An electron in an orthorhombic nanocrystal with 14 facets

In nm, the crystal is cut out by y ≤ 3, x + y ≤ 5 and x + y + z ≤ 6, with their images under all sign changes. Bound the lowest eigenvalue λ of the continuum −∇² with hard walls, and the confinement energy 38.1λ/m meV for an effective mass of m = 0.067 electron masses.

Bounds are rounded outwards (lower ones down, upper ones up). Gaps, percentages and energies in meV come from the printed bounds.

facet | copies | corners | area | distance from (0, 0, 0) | copies×area/distance
y = 3 | 2 | (−2, 3, −1), (−2, 3, 1), (0, 3, 3), (2, 3, 1), (2, 3, −1), (0, 3, −3) | 16 | 3 | 32/3
x + y = 5 | 4 | (5, 0, −1), (2, 3, −1), (2, 3, 1), (5, 0, 1) | 6√2 | 5√2/2 | 48/5
x + y + z = 6 | 8 | (5, 0, 1), (2, 3, 1), (0, 3, 3), (0, 0, 6) | 21√3/2 | 2√3 | 42

The volume is 32 + 40 + 168 = 240, and a ball of that volume has a lower level (Faber–Krahn), so λ ≥ 0.6640. A trial state that is constant on scaled copies of the surface gives λ ≤ π²Σ(area/distance)/(3×volume) ≈ π²×62.267/(3×240.00), at most 0.8536.

The section at height z or −z has the area S = 42 for 0 ≤ z ≤ 1, 54 − 12z for 1 ≤ z ≤ 3 and 72 − 24z + 2z² for 3 ≤ z ≤ 6. By Faber–Krahn in the plane it costs at least V = (2.4048255…)²π/S, so the lowest level of −f″ + Vf is a lower bound. With each slab's least V, integrate −f″ + Vf = 0.628f downwards from f(6) = 0:

down to z | largest S | V ≥ | −f′/f
5.6 | 0.3200 | 56.7 | 7.53
5.2 | 1.280 | 14.1 | 3.81
4.8 | 2.880 | 6.30 | 2.55
4.4 | 5.120 | 3.54 | 1.89
4 | 8.000 | 2.27 | 1.47
3.6 | 11.52 | 1.57 | 1.17
3.2 | 15.68 | 1.15 | 0.945
2.8 | 20.40 | 0.890 | 0.763
2.4 | 25.20 | 0.720 | 0.614
2 | 30.00 | 0.605 | 0.485
1.6 | 34.80 | 0.522 | 0.370
1.2 | 39.60 | 0.458 | 0.262
0.8 | 42.00 | 0.432 | 0.166
0.4 | 42.00 | 0.432 | 0.081
0 | 42.00 | 0.432 | 0.0017

With no node and f still growing at the middle, λ ≥ 0.628. Among states even under x → −x, y → −y and z → −z, Liu's Crouzeix–Raviart bound (9708 faces) puts the first two levels above 0.690 and 1.76. Given the second, Lehmann–Goerisch turns each Ritz upper bound into a lower one, here with polynomials on 60 tetrahedra:

degree | functions | lower | upper | gap/upper | time
2 | 82 | 0.718 | 0.736 | 2.4% | 20 ms
3 | 273 | 0.72499 | 0.72563 | 0.088% | 40 ms
4 | 644 | 0.72522 | 0.72536 | 0.019% | 80 ms
6 | 2166 | 0.725280 | 0.725300 | 0.0028% | 0.3 s

With 0.725280 ≤ λ ≤ 0.725300, the energy is 412.435 to 412.447 meV, of which Faber–Krahn proves 92% and the slices 87%. The lowest level that is odd under x → −x lies in [1.39800, 1.39843], by the same method, so it is 382.53 to 382.80 meV higher. The lowest level that is odd under y → −y lies in [1.68362, 1.68429], by the same method, so it is 544.95 to 545.35 meV higher. The lowest level that is odd under z → −z lies in [1.33909, 1.33928], by the same method, so it is 349.03 to 349.16 meV higher.